Temple's inequality for the quantum Blume–Capel model on a tetrahedron

The bonds ⟨ij⟩ are 1–2, 1–3, 1–4, 2–3, 2–4, 3–4. For spins 1, H = Σ J SᵢᶻSⱼᶻ + Σ D (Sᵢᶻ)² − Σ h Sᵢˣ. Enclose the lowest eigenvalue E₀ for
  J = 1; D = 1; h = 2

Bounds on energies and overlaps are rounded outwards (lower ones down, upper ones up). Percentages come from the rounded numbers as printed.

To avoid roots, write each coefficient as ψ times √2 for every site with Sᶻ = 0. No off-diagonal element is positive, so by Perron–Frobenius some ground state is nonnegative and has every symmetry. Up to the site permutations (1 2 3 4) and (1 2), and flipping all spins, the amplitudes (with their weights) are ψ₁ on ↑↑↑↑ (2), ψ₂ on ↑↑↑0 (16), ψ₃ on ↑↑↑↓ (8), ψ₄ on ↑↑00 (48), ψ₅ on ↑↑0↓ (48), ψ₆ on ↑↑↓↓ (6), ψ₇ on ↑000 (64), ψ₈ on ↑00↓ (48), ψ₉ on 0000 (16). The weight w counts the configurations that share an amplitude, times 2 for each site with Sᶻ = 0. H is symmetric for the squared norm Σ wψ², and ⟨H⟩ = Σ wψ(Hψ)/Σ wψ². On the amplitudes, H acts as
  (Hψ)₁ = 10ψ₁ − 8ψ₂
  (Hψ)₂ = −ψ₁ + 6ψ₂ − ψ₃ − 6ψ₄
  (Hψ)₃ = −2ψ₂ + 4ψ₃ − 6ψ₅
  (Hψ)₄ = −2ψ₂ + 3ψ₄ − 2ψ₅ − 4ψ₇
  (Hψ)₅ = −ψ₃ − 2ψ₄ + 2ψ₅ − ψ₆ − 4ψ₈
  (Hψ)₆ = −8ψ₅ + 2ψ₆
  (Hψ)₇ = −3ψ₄ + ψ₇ − 3ψ₈ − 2ψ₉
  (Hψ)₈ = −4ψ₅ − 4ψ₇ + ψ₈
  (Hψ)₉ = −8ψ₇

Delete row and column 7. What is left maps (2, 2, 4, 2, 4, 5, 3, 1) to (4, −6, −12, −6, −17, −22, −13, 0), so none of its levels is below the smallest entry-by-entry ratio of the second vector to the first (Barta). By interlacing, the second level of these equations is at least β = −22/5. Then ⟨(H − E₀)(H − β)⟩ ≥ 0 gives E₀ ≥ ⟨H⟩ − σ²/(β − ⟨H⟩), for a state of variance σ² with ⟨H⟩ < β (Temple), while E₀ ≤ ⟨H⟩.

ψ = (1, 1, 1, 2, 2, 2, 3, 3, 4) has Hψ = (2, −8, −10, −12, −15, −12, −20, −17, −24), and
  ⟨ψ|ψ⟩ = 2 + 16 + 8 + 192 + 192 + 24 + 576 + 432 + 256 = 1698
  ⟨ψ|Hψ⟩ = 4 − 128 − 80 − 1152 − 1440 − 144 − 3840 − 2448 − 1536 = −10764
  ⟨Hψ|Hψ⟩ = 8 + 1024 + 800 + 6912 + 10800 + 864 + 25600 + 13872 + 9216 = 69096
So ⟨H⟩ = −10764/1698 = −1794/283 ≤ −6.3392 and σ² = 69096/1698 − (10764/1698)² ≈ 0.5068. In terms of the three sums, Temple's bound is (β⟨ψ|Hψ⟩ − ⟨Hψ|Hψ⟩)/(β⟨ψ|ψ⟩ − ⟨ψ|Hψ⟩), so E₀ ≥ [−(22/5)·(−10764) − 69096]/[−(22/5)·1698 + 10764] = −2264/343 ≥ −6.6006.

ψ = (2, 5, 6, 8, 9, 9, 12, 11, 15) has Hψ = (−20, −26, −40, −52, −57, −54, −75, −73, −96), and
  ⟨ψ|ψ⟩ = 8 + 400 + 288 + 3072 + 3888 + 486 + 9216 + 5808 + 3600 = 26766
  ⟨ψ|Hψ⟩ = −80 − 2080 − 1920 − 19968 − 24624 − 2916 − 57600 − 38544 − 23040 = −170772
  ⟨Hψ|Hψ⟩ = 800 + 10816 + 12800 + 129792 + 155952 + 17496 + 360000 + 255792 + 147456 = 1090904
So ⟨H⟩ = −170772/26766 ≤ −6.3801 and σ² = 1090904/26766 − (170772/26766)² ≈ 0.0503. Then E₀ ≥ [−(22/5)·(−170772) − 1090904]/[−(22/5)·26766 + 170772] ≥ −6.4057. This state's squared overlap with the ground state is at least (β − ⟨H⟩)/(β − E₀) (Eckart), and so by the lower bound at least 0.987.

Hence −6.4057 ≤ E₀ ≤ −6.3801, a gap of 0.40% of the trial energy's depth below the best unsymmetrized configuration (at 0). Numerically (uncertified) E₀ ≈ −6.3844, so the lower bound has 83% of the slack.